Charge transfer with three strictly correlated electrons on 6 sites of a triangular lattice

A finite lattice model has three electrons, at most one per site. Along two unit vectors at 60°, the sites are A (1,0), B (0,1), C (1,1), D (3,0), E (4,0), F (3,1):

   A   D E
  B C   F

The gate-screened pair energy 100(1/r − 1/√(r² + 9)) is rounded to w = 68, 29, 22, 13, 10, 6 at squared distances r² = 1, 3, 4, 7, 9, 13. For 0 ≤ x ≤ 0.9 the mean occupations are ρ = A 0.3, B 0.1 + x, C 0.3, D 0.7, E 1 − x, F 0.6. A plan is a mixture of configurations (lists of occupied sites) with these means, and V(x) is the least mean repulsion of any plan.

The pair energies are
   B  C  D  E  F
A 68 68 22 10 13
B    68 13  6 10
C       29 13 22
D          68 68
E             68

Lower bounds. For a potential u on the sites, let c be the least of repulsion minus summed u over the 20 configurations. Averaging over a plan gives V(x) ≥ c + Σ u_i ρ_i(x), a line of slope u_B − u_E. Each u below is optimal at the stated x, and a configuration that attains c is in brackets.
1. At x = 0, u = (12, 0, 23, 125, 113, 117) has c = 103 − 254 = −151 (ADF) and Σuρ = 281.2 − 113x, so V ≥ 130.2 − 113x.
2. At x = 0.9, u = (23, 19, 30, 23, 0, 11) has c = 103 − 65 = 38 (ABD) and Σuρ = 40.5 + 19x, so V ≥ 78.5 + 19x.
3. Lines 1 and 2 cross at x ≈ 0.39, where u = (11, 0, 23, 30, 19, 23) has c = 91 − 53 = 38 (ACE) and Σuρ = 64 − 19x, so V ≥ 102 − 19x.
4. Lines 2 and 3 cross at x ≈ 0.62, where u = (16, 12, 19, 19, 0, 4) has c = 103 − 47 = 56 (ABD) and Σuρ = 27.4 + 12x, so V ≥ 83.4 + 12x.

Upper bounds. At both ends, and wherever the highest line changes, a plan attains it:
x = 0: 0.3 AEF + 0.3 CDE + 0.3 DEF + 0.1 BDE costs 0.3·91 + 0.3·110 + 0.3·204 + 0.1·87 = 130.2.
Lines 1 and 3, x = 28.2/94 = 0.3: 0.3 AEF + 0.3 BDF + 0.3 CDE + 0.1 BDE costs 0.3·91 + 0.3·91 + 0.3·110 + 0.1·87 = 96.3.
Lines 3 and 4, x = 18.6/31 = 0.6: 0.6 BDF + 0.3 ACE + 0.1 BDE costs 0.6·91 + 0.3·91 + 0.1·87 = 90.6.
Lines 4 and 2, x = 4.9/7 = 0.7: 0.6 BDF + 0.2 ACE + 0.1 ABD + 0.1 BCE costs 0.6·91 + 0.2·91 + 0.1·103 + 0.1·87 = 91.8.
x = 0.9: 0.4 BDF + 0.2 ABF + 0.2 BCD + 0.1 ABD + 0.1 BCE costs 0.4·91 + 0.2·91 + 0.2·110 + 0.1·103 + 0.1·87 = 95.6.
Mixing neighbouring plans attains it in between, so V is exact throughout. Its greatest sag below its end-to-end chord is 22.37, and relative to that the largest gap was 39% with 2 lines and 2.6% with 3.

At a kink two potentials are optimal, so their difference stops a combination of counts n from fluctuating:
x | slope | in every optimal plan
0.3 | −113 → −19 | 94n(BC) + 93n(A) − n(D) = 93, and also n(ABC) = 1
0.6 | −19 → 12 | 31n(B) + 24n(A) + 15n(C) + 8n(D) = 39, and also n(AB) = 1
0.7 | 12 → 19 | 4n(C) − 3n(D) − 7n(E) = −3, and also n(DE) = 1
For any bias b between −113 and −19, V(x) − bx is least at x = 0.3.